Barta bounds for the 6gφ level of ClLi¹⁹⁺ at R = 0.6

An electron in ℝ³ has H = −½Δ − 17/r_A − 3/r_B in atomic units, with A and B fixed 0.6 apart. With ξ = (r_A+r_B)/0.6 and η = (r_B−r_A)/0.6, 6gφ is ρ³e^(3iφ)f(ξ)g(η), in cylindrical ρ and φ, where f has one node and g has one node. We enclose its energy E without any integral.

Bounds are rounded outwards (lower ones down, upper ones up). Gaps come from the printed bounds.

For E = −(50/9)p², 2r_Ar_B(H−E) acts on fg as the sum of
X = −(ξ²−1)∂² − 8ξ∂ + p²(ξ²−1) − 12ξ and Y = −(1−η²)∂² + 8η∂ + p²(1−η²) − 8.4η.
X's second eigenvalue α and Y's second β grow with p and cancel at 6gφ, so α + β ≥ 0 at some p proves E ≥ −(50/9)p². Barta's inequality, applied between the nodes, keeps them within the ranges of Xf/f and Yg/g for trial functions with the right numbers of nodes. These ratios have poles unless Xf and Yg vanish at the nodes.

From below, take p = 1, t = (ξ−1)/(ξ+1) in [0,1), and f = (ξ+1)^(2) e^(−ξ)h(t). Then Xf/f has the term (2×6 − 12)ξ = 0, and the rest is −12 − 10t − [t(1−t)²h″ + (4 − 2t − 6t²)h′]/h. Put h = (t−0.673)exp(∫v dt) with v ≈ 0.4417, which makes Xf vanish at 0.673. That makes the rest
−7.8233 − 2.1394t + 2.1571t² − 0.1951t³,
whose turning and end values are −7.8233 at t = 0, −8.3804 at 0.53 and −8.0007 at 1. So α ≥ −8.381.
Put g = (η−0.2)exp(∫v dη) with v = ℓ + (η−0.2)(0.03), where ℓ ≈ 0.8333 has the least degree that makes Yg vanish at 0.2. Then Yg/g = 1 − 8.4η − η² − (1−η²)(0.7145 + 0.0496η + 0.0009η²) + 8η(0.8273 + 0.03η) − (−8.2733 − 1.6667η − 0.06η²), the last bracket coming from differentiating the factor (η−0.2). That is
8.5589 − 0.1643η + 0.0136η² + 0.0496η³ + 0.0009η⁴,
whose turning and end values are 8.6880 at η = −1, 8.4583 at 0.95 and 8.4587 at 1. So β ≥ 8.458, α + β ≥ 0.077, and E ≥ −(50/9)(1)² ≥ −5.556. Here and below, coefficients are shown rounded, but each step and value uses the exact ones.

From above, take p = 0.98, and f = (ξ+1)^(2.12) e^(−0.98ξ)h(t). Then Xf/f has the term (1.96×6.12 − 12)ξ ≤ −0.0048, and the rest is −12.635 − 10.854t − [t(1−t)²h″ + (4 − 1.68t − 6.24t²)h′]/h. Put h = (t−0.685)exp(∫v dt) with v ≈ 0.579, which makes Xf vanish at 0.685. That makes the rest
−9.113 − 2.453t + 3.128t² − 0.336t³,
whose turning and end values are −9.113 at t = 0, −9.617 at 0.42 and −8.774 at 1. Adding the ξ term's −0.0048, α ≤ −8.77.
Put g = (η−0.2)exp(∫v dη) with v = ℓ + (η−0.2)(0.02), where ℓ ≈ 0.833 has the least degree that makes Yg vanish at 0.2. Then Yg/g = 0.960 − 8.4η − 0.960η² − (1−η²)(0.708 + 0.033η + 0.0004η²) + 8η(0.829 + 0.02η) − (−8.293 − 1.667η − 0.04η²)
= 8.546 − 0.132η − 0.053η² + 0.033η³ + 0.0004η⁴,
whose turning and end values are 8.592 at η = −1, 8.601 at −0.74 and 8.395 at 1. So β ≤ 8.61, α + β ≤ −0.16, and E ≤ −(50/9)(0.98)² ≤ −5.33.

At p = 1, α's floor −8.381 becomes −11.11 with the node 0.673 at 0.663 and −10.95 with the node 0.673 at 0.683. At p = 1, β's floor 8.458 becomes 6.12 with the node 0.2 at 0.15, 6.56 with the node 0.2 at 0.25 and 8.26 without the coefficient 0.03. Without (ξ+1)^(2), Xf/f would fall like −4ξ and give no bound.

Tuning p, the nodes and the polynomials in the two exponents, of the listed degrees in t and η, gives these bounds on E. It starts from a fit to the finite-difference results below. The slack is how far the floors lie under α and β at the true p.
degrees | lower | upper | gap/(−E) | slack under α, β | time
1, 1 | −5.57 | −5.40 | 3.1% | 0.04, 0.2 | 70 ms
1, 2 | −5.53 | −5.42 | 2.0% | 0.04, 0.01 | 70 ms
2, 3 | −5.5139 | −5.5098 | 0.074% | 0.006, 0.0008 | 80 ms
2, 4 | −5.5138 | −5.5098 | 0.073% | 0.006, 1×10⁻⁵ | 0.1 s
3, 5 | −5.51264 | −5.51223 | 0.0074% | 0.0002, <10⁻⁶ | 0.1 s
4, 7 | −5.512606 | −5.512587 | 0.00034% | 4×10⁻⁵, <10⁻⁶ | 0.1 s
5, 9 | −5.5125981 | −5.5125959 | 4.0×10⁻⁵% | 1×10⁻⁶, <10⁻⁶ | 0.1 s

Finite differences, uncertified, give E ≈ −5.51260 and α = −β ≈ −8.552, with f vanishing at t ≈ 0.675 and g vanishing at η ≈ 0.203.